Two coupled potential curves

(a) A particle on the line with two internal states has H = −d²/dx² + [[V₁, C], [C, V₂]] (ħ²/2m = 1), with V₁ = x², V₂ = x² − 6x and C = 3. Enclose its lowest energy E₀.
(b) As in (a), with V₂ = x² − 6x + 1.
(c) As in (a), with V₂ = x² − 6x + 2.

Bounds are rounded outwards (lower ones down, upper ones up). Gaps and percentages come from the rounded numbers as printed.

(a) Each channel obeys −d²/dx² ≥ W′ − W² with a W of its own. So with Uᵢ = Vᵢ + Wᵢ′ − Wᵢ², H ≥ E if U₁ > E and (U₁ − E)(U₂ − E) ≥ C² everywhere.

The uncoupled oscillators' W₁ = x and W₂ = x − 3 give the constants 1 and −8, so E₀ ≥ −7/2 − √((9/2)² + 9) = −7/2 − 3√13/2 > −8.909.

Take W₁ = W₂ = 3x/4 − 2, and E = −71/8. Then
  U₁ − E = 7x²/16 + 3x + 45/8 = (7/16)(x + 24/7)² + 27/56
  U₂ − E = 7x²/16 − 3x + 45/8
  (U₁ − E)(U₂ − E) − C² = 49x⁴/256 − 261x²/64 + 1449/64 = (49/256)(x² − 522/49)² + 45/49
so E₀ ≥ −71/8 = −8.875.

Upper bound. Put exp(−a(x − bᵢ)²/2) in channel i, with overlap exp(−a(b₁ − b₂)²/4). For a = 1, b₁ = 8/3 and b₂ = 3, the channels' energies are 1/2 + 1/2 + 64/9 = 73/9 and 1/2 + 1/2 − 9 = −8, and their coupling is 3e^(−1/36). So E₀ ≤ 1/18 − √((145/18)² + 9e^(−1/18)) < −8.512.

So −8.875 ≤ E₀ ≤ −8.512, a gap of 37% of the height above the lower adiabatic curve's minimum (0.973). Numerically (uncertified) E₀ ≈ −8.5198. On the same scale the lower bounds −8.909 and −8.875 miss it by 40% and 37%, and the upper by 0.80%.

(b) The uncoupled oscillators' W₁ = x and W₂ = x − 3 give the constants 1 and −7, so E₀ ≥ −3 − √(4² + 9) = −8.

Take W₁ = W₂ = 2x/3 − 11/6, and E = −95/12. Then
  U₁ − E = 5x²/9 + 22x/9 + 47/9 = (5/9)(x + 11/5)² + 38/15
  U₂ − E = 5x²/9 − 32x/9 + 56/9
  (U₁ − E)(U₂ − E) − C² = 25x⁴/81 − 50x³/81 − 7x²/3 − 272x/81 + 1903/81 = (x − 3)²[(25/81)(x + 2)² + 4462/4941] + (784/4941)(x − 145/28)²
so E₀ ≥ −95/12 > −7.917.

For a = 1, b₁ = 8/3 and b₂ = 3, the channels' energies are 1/2 + 1/2 + 64/9 = 73/9 and 1/2 + 1/2 − 8 = −7, and their coupling is 3e^(−1/36). So E₀ ≤ 5/9 − √((68/9)² + 9e^(−1/18)) < −7.543.

So −7.917 ≤ E₀ ≤ −7.543, a gap of 39% of the height above the lower adiabatic curve's minimum (0.968). Numerically (uncertified) E₀ ≈ −7.5536. On the same scale the lower bounds −8.000 and −7.917 miss it by 46% and 38%, and the upper by 1.1%.

(c) The uncoupled oscillators' W₁ = x and W₂ = x − 3 give the constants 1 and −6, so E₀ ≥ −5/2 − √((7/2)² + 9) = −5/2 − √85/2 > −7.110.

Take W₁ = W₂ = 3x/5 − 9/5, and E = −7. Then
  U₁ − E = 16x²/25 + 54x/25 + 109/25 = (16/25)(x + 27/16)² + 203/80
  U₂ − E = 16x²/25 − 96x/25 + 159/25
  (U₁ − E)(U₂ − E) − C² = 256x⁴/625 − 672x³/625 − 896x²/625 − 1878x/625 + 11706/625 = (256/625)(x² − 21x/16 − 13/3)² + (529/375)(x − 1437/529)² + 74843/119025
so E₀ ≥ −7.

For a = 1, b₁ = 8/3 and b₂ = 3, the channels' energies are 1/2 + 1/2 + 64/9 = 73/9 and 1/2 + 1/2 − 7 = −6, and their coupling is 3e^(−1/36). So E₀ ≤ 19/18 − √((127/18)² + 9e^(−1/18)) < −6.579.

So −7.000 ≤ E₀ ≤ −6.579, a gap of 44% of the height above the lower adiabatic curve's minimum (0.961). Numerically (uncertified) E₀ ≈ −6.5926. On the same scale the lower bounds −7.110 and −7.000 miss it by 54% and 42%, and the upper by 1.4%.